A correlation in the Ising antiferromagnet in a field on the trellis lattice

The infinite trellis lattice has sites A and B in each cell (x,y). The bonds are A–A(1,0), A–B, A–B(−1,0), A–B(0,−1), B–B(1,0) and their translates, where a bare letter means cell 0. Each site has a spin + or −, and δᵢⱼ is 1 for equal spins and 0 otherwise, while uᵢ is 1 for + and 0 for −. The Boltzmann weight has a factor (3/5)^δᵢⱼ for each bond and 3^uᵢ for each site. Up to a shift of the energy's zero, that is H = −ΣJσᵢσⱼ − hΣσᵢ with βJ = −0.255 and βh = 0.549. Bound ⟨δᵢⱼ⟩ on sites B and B(1,0), averaged over the lattice's symmetries, in any periodic Gibbs state.

Bounds are rounded outwards (lower ones down, upper ones up), and the gaps between them come from the printed numbers.

Averaging over lattice symmetries keeps a state Gibbs. In a Gibbs state any finite set of free sites has Boltzmann probabilities given its boundary (the Dobrushin–Lanford–Ruelle equations), but the boundary's distribution is unknown. So any quantity's average lies between its least and greatest conditional mean, and terms that average to zero by symmetry may be added to it first. The tables give these conditional means, with one boundary state for each distinct row of means, and in each ⟨X⟩ is the wanted average.

Let site 0 = A be free, with the boundary 1 = A(1,0), 2 = A(−1,0), 3 = B, 4 = B(−1,0), 5 = B(0,−1). Take X = (δ₀₁ + δ₀₂)/2, Y = u₀, V = (u₃ + u₄)/2 and W = δ₃₄. By symmetry ⟨Y⟩ = ⟨V⟩ and ⟨X⟩ = ⟨W⟩.
boundary | odds +:− | X | Y | V | W | X + (7/19)(Y − V) − (5/13)(X − W) | X − (1/4)(Y − V) + (1/25)(X − W)
+++++ | 729:3125 | 0.189 | 0.189 | 1 | 1 | 0.202 | 0.359
++++− | 81:125 | 81/206 | 81/206 | 1 | 1 | 0.403 | 0.521
+++−+ | 81:125 | 81/206 | 81/206 | 1/2 | 0 | 0.203 | 0.436
+++−− | 9:5 | 9/14 | 9/14 | 1/2 | 0 | 0.448 | 443/700
++−−+ | 9:5 | 9/14 | 9/14 | 0 | 1 | 1.017 | 0.468
++−−− | 5:1 | 5/6 | 5/6 | 0 | 1 | 1.204 | 0.618
+−+++ | 81:125 | 1/2 | 81/206 | 1 | 1 | 0.469 | 0.632
+−++− | 9:5 | 1/2 | 9/14 | 1 | 1 | 0.561 | 0.569
+−+−+ | 9:5 | 1/2 | 9/14 | 1/2 | 0 | 0.360 | 0.484
+−+−− | 5:1 | 1/2 | 5/6 | 1/2 | 0 | 0.430 | 0.437
+−−−+ | 5:1 | 1/2 | 5/6 | 0 | 1 | 0.999 | 0.272
+−−−− | 125:9 | 1/2 | 125/134 | 0 | 1 | 1.036 | 0.247
−−+++ | 9:5 | 5/14 | 9/14 | 1 | 1 | 0.473 | 0.421
−−++− | 5:1 | 1/6 | 5/6 | 1 | 1 | 0.426 | 0.175
−−+−+ | 5:1 | 1/6 | 5/6 | 1/2 | 0 | 0.225 | 0.090
−−+−− | 125:9 | 9/134 | 125/134 | 1/2 | 0 | 0.200798 | −0.038
−−−−+ | 125:9 | 9/134 | 125/134 | 0 | 1 | 0.770 | −0.203
−−−−− | 3125:81 | 81/3206 | 0.975 | 0 | 1 | 0.759 | −0.257
X + (7/19)(Y − V) − (5/13)(X − W) is least at −−+−−, so ⟨X⟩ ≥ 0.2007. X − (1/4)(Y − V) + (1/25)(X − W) is greatest at +++−−, so ⟨X⟩ ≤ 443/700.

Let sites 0 = A and 1 = A(1,0) be free, with the boundary 2 = A(−1,0), 3 = B, 4 = B(−1,0), 5 = B(0,−1), 6 = A(2,0), 7 = B(1,0), 8 = B(1,−1). Take X = δ₀₁, Y = (u₀ + u₁)/2, V = (u₂ + u₃ + u₄ + u₅ + u₆ + u₇ + u₈)/7 and W = u₃. By symmetry ⟨Y⟩ = ⟨V⟩ and ⟨Y⟩ = ⟨W⟩.
boundary | odds ++:+−:−+:−− | X | Y | V | W | X + (1/41)(Y − V) − (1/7)(Y − W) | X − (2/15)(Y − V) − (2/17)(Y − W)
+++++++ | 59049:253125:253125:390625 | 0.470 | 0.327 | 1 | 1 | 0.550 | 0.639
++++++− | 6561:10125:28125:15625 | 0.367 | 0.425 | 6/7 | 1 | 0.439 | 0.492
+++++−− | 729:405:3125:625 | 0.277 | 0.511 | 5/7 | 1 | 0.342 | 0.362
++++−−− | 3645:729:15625:1125 | 0.2258 | 0.5596 | 4/7 | 1 | 0.2884 | 0.279
+++−++− | 729:1125:1125:625 | 0.3757 | 0.5144 | 5/7 | 1 | 0.440 | 0.459
+++−+−− | 81:45:125:25 | 53/138 | 83/138 | 4/7 | 1 | 0.442 | 0.427
+++−−−− | 405:81:625:45 | 225/578 | 379/578 | 3/7 | 1 | 0.444 | 0.399
++−−+−− | 9:5:5:1 | 1/2 | 7/10 | 3/7 | 1 | 0.549 | 0.499
++−−−−− | 225:45:125:9 | 117/202 | 155/202 | 2/7 | 1 | 0.624 | 0.542
+−+++++ | 729:1125:1125:625 | 0.376 | 0.514 | 6/7 | 0 | 0.294 | 0.361
+−++++− | 81:45:125:25 | 53/138 | 83/138 | 5/7 | 0 | 0.295 | 0.328
+−+++−− | 405:81:625:45 | 225/578 | 379/578 | 4/7 | 0 | 0.298 | 0.301
+−++−−− | 10125:729:15625:405 | 0.392 | 0.681 | 3/7 | 0 | 0.301 | 0.278
+−+−++− | 9:5:5:1 | 1/2 | 7/10 | 4/7 | 0 | 0.403 | 0.401
+−+−+−− | 225:45:125:9 | 117/202 | 155/202 | 3/7 | 0 | 0.478 | 0.444
+−+−−−− | 5625:405:3125:81 | 0.618 | 0.800 | 2/7 | 0 | 0.516 | 0.455
+−−−+−− | 625:125:125:9 | 317/442 | 375/442 | 2/7 | 0 | 0.610 | 0.542
+−−−−−− | 15625:1125:3125:81 | 0.787 | 0.889 | 1/7 | 0 | 0.678 | 0.583
−+−−−−− | 625:125:125:9 | 317/442 | 375/442 | 1/7 | 1 | 0.756 | 0.6410
−−−−−−− | 390625:28125:28125:729 | 0.874331 | 0.935537 | 0 | 0 | 0.764 | 0.640
X + (1/41)(Y − V) − (1/7)(Y − W) is least at ++++−−−, so ⟨X⟩ ≥ 0.2884. X − (2/15)(Y − V) − (2/17)(Y − W) is greatest at −+−−−−−, so ⟨X⟩ ≤ 0.6410.

Using every such identity gives a linear program for the boundary states' probabilities. Each row below adds one set of free sites, which replaces any that it contains. Gaps are relative to |⟨δᵢⱼ⟩ − 1/2|, the distance from random states, which is 0.0770 at the last row's midpoint.
region added | unknowns | ⟨δᵢⱼ⟩ ≥ | ⟨δᵢⱼ⟩ ≤ | gap | time
each single site | 20 | 0.254 | 0.558 | 395% | 0.01 s
B(−1,0), A | 36 | 0.254 | 0.530 | 358% | 0.01 s
A, A(1,0) | 108 | 0.379 | 0.477 | 127% | 0.04 s
B(0,−1), A | 184 | 0.380 | 0.474 | 122% | 0.06 s
A, B, A(1,0) | 148 | 0.383 | 0.471 | 114% | 0.04 s
B(−1,0), A, A(1,0) | 404 | 0.391 | 0.466 | 97% | 0.3 s
B(−1,0), A, B, A(1,0) | 212 | 0.391 | 0.466 | 97% | 0.06 s
A, B, A(1,0), B(1,0), A(2,0) | 348 | 0.402 | 0.440 | 49% | 0.2 s
B(−1,0), A, B, A(1,0), B(1,0), A(2,0) | 604 | 0.412 | 0.434 | 29% | 1 s
A, B, A(1,0), B(1,0), A(2,0), B(2,0), A(3,0) | 1,132 | 0.414 | 0.432 | 23% | 8 s

In row 8, the range is [0.303, 0.595] from one region and its own symmetries alone, [0.367, 0.470] with identities between single sites and [0.400, 0.444] with those between pairs. With the weight (3/5)^(δᵢⱼ) changed to w^(δᵢⱼ), row 8 gives [0.086, 0.367] at w = 1/4, [0.257, 0.390] at w = 2/5, [0.487, 0.495] at w = 3/4 and [0.531, 0.533] at w = 5/6.